Is there a bond in the 2pσu state of an electron and the charges 0.8 and 0.8?

An electron in ℝ³ has H = −½Δ − 0.8/r_A − 0.8/r_B in atomic units, with A and B fixed R apart. In ξ = (r_A+r_B)/R and η = (r_B−r_A)/R, the level that becomes 2p in the united atom, 2pσu, has axial angular momentum m = 0, no node in ξ and one node in η. With its energy E(R), does W = E + 0.64/R have a well, or dip under its limit at infinite R?

Bounds are rounded outwards (lower ones down, upper ones up), with the well's depth and R²E rounded down, and distances after "good to" up. The percentage comes from the printed numbers.

At large R, 2pσu becomes the antisymmetric pair of n = 1 parabolic states with n₁ = 0, n₂ = 0, at −8/25. There W ≈ −8/25 − 4/(25R) (uncertified), which attracts at long range through the charges 0.8 and −0.2 of the fragments.

With E = −2p²/R², 2r_Ar_B(H−E) is the sum of X = −∂(ξ²−1)∂ + p²(ξ²−1) − 1.6Rξ on ξ > 1 and Y = −∂(1−η²)∂ + p²(1−η²) on |η| < 1. X's lowest eigenvalue α and Y's second β grow with p and cancel at the level, so 2pσu lies above a trial energy exactly when α + β > 0 there. On Laguerre and Legendre series, X and Y are diagonal plus a sum of squares. Dropping the squares beyond a cut gives exact floors under α and β, and zeroing the coefficients beyond it gives ceilings.
An uncertified scan of the curve suggests three distances, and their energies the trial value W = −0.3355, where p² = 0.32R + 0.16775R²:
R = 6, p² ≈ 7.9590: α ≥ −4.71 and β ≥ 4.78, so α + β ≥ 0.07.
R = 8, p² ≈ 13.296: α ≤ −6.300 and β ≤ 6.294, so α + β ≤ −0.006.
R = 10, p² ≈ 19.975: α ≥ −7.886 and β ≥ 7.895, so α + β ≥ 0.009.
So W is under −0.3355 at 8 but above it at 6 and 10, and has a minimum between. Shorter cuts at N Laguerre and L Legendre terms of the right parity show how many that takes:
N | L | W(6) ≥ | W(8) ≤ | W(10) ≥ | well? | time
2 | 2 | −0.33680 | −0.33434 | −0.39603 | undecided | 4 ms
2 | 3 | −0.32940 | −0.33582 | −0.33607 | undecided | 3 ms
2 | 4 | −0.32937 | −0.33583 | −0.33512 | yes | 3 ms

Closer triples narrow it. W(8.4) is at least 3.0×10⁻⁵ under W(8.2) and 1.2×10⁻⁵ under W(8.6). W(8.44) is at least 1.4×10⁻⁷ under W(8.42) and 2.6×10⁻⁷ under W(8.46). So a minimum lies within 0.02 of 8.44, where W ≤ −0.33594.

Here are more enclosures along 2pσu. The kinetic energy T, and W's slope, which the virial theorem gives as −(W+T)/R from unrounded values, are uncertified.
R | E | W + 8/25 | T | slope
5.1 | [−0.4444, −0.4443] | [0.0010, 0.0012] | 0.403 | −0.017
6.7 | [−0.4289, −0.4288] | [−0.0134, −0.0132] | 0.360 | −0.0039
8.4 | [−0.4122, −0.4121] | [−0.0161, −0.0159] | 0.336 | −4×10⁻⁵
11 | [−0.3924, −0.3923] | [−0.0143, −0.0141] | 0.323 | 0.00097
13 | [−0.3816, −0.3815] | [−0.0124, −0.0122] | 0.321 | 0.00088
21 | [−0.3582, −0.3581] | [−0.0078, −0.0076] | 0.320 | 0.00037
30 | [−0.3467, −0.3466] | [−0.0054, −0.0052] | 0.320 | 0.00018

To cover the gaps between these points, note that the product RE falls as R grows, with slope −T. So a floor under E at R keeps W ≥ −0.35 inwards as far as (RE + 0.64)/(−0.35):
E(30) ≥ −0.347 gives RW ≥ −9.77, good to 28.
E(28) ≥ −0.349 gives RW ≥ −9.132, good to 26.1.
E(26.1) ≥ −0.351 gives RW ≥ −8.5211, good to 24.4.
E(24.4) ≥ −0.353 gives RW ≥ −7.9732, good to 22.8.
E(22.8) ≥ −0.356 gives RW ≥ −7.4768, good to 21.4.
E(21.4) ≥ −0.358 gives RW ≥ −7.0212, good to 20.1.
E(20.1) ≥ −0.36 gives RW ≥ −6.596, good to 18.9.
E(18.9) ≥ −0.363 gives RW ≥ −6.2207, good to 17.8.
E(17.8) ≥ −0.365 gives RW ≥ −5.857, good to 16.8.
E(16.8) ≥ −0.368 gives RW ≥ −5.5424, good to 15.84.
In all, 40 steps reach 0, the shortest 0.29 long at R = 7.67. W ≥ −0.339 takes 103 steps (0.2 s). W ≥ −0.3364 takes 278 steps (0.5 s).

As the lowest level of its symmetry, 2pσu also has a concave R²E, since in lengths scaled by R it is the minimum of expectation values that are linear in R. So its chords are floors. W ≥ −0.339 takes 13 chords, among them (coefficients rounded)
5 to 7: R²E from −11.129 to −20.87, so W ≥ 13.2235/R² − 4.2305/R ≥ −0.3384
7 to 8: R²E from −20.87 to −26.62, so W ≥ 19.38/R² − 5.11/R ≥ −0.3369
8 to 9: R²E from −26.62 to −32.97, so W ≥ 24.18/R² − 5.71/R ≥ −0.3371
9 to 10: R²E from −32.97 to −39.92, so W ≥ 29.58/R² − 6.31/R ≥ −0.3366
10 to 12: R²E from −39.92 to −55.67, so W ≥ 38.83/R² − 7.235/R ≥ −0.3371
The closer floor −0.33599 takes 23 chords.

So the least W for R ≤ 30 is in [−0.33599, −0.33594], a gap of 0.31% of the depth 0.0159 that comes next. 2pσu is bound by at least 0.0159 hartree (0.43 eV) against −8/25. Multiplying both charges by t, at R/t, multiplies E by t² and the repulsion by t³, so it stays bound for t < 1 + 0.0159×8.44/0.64, which is at least 1.20.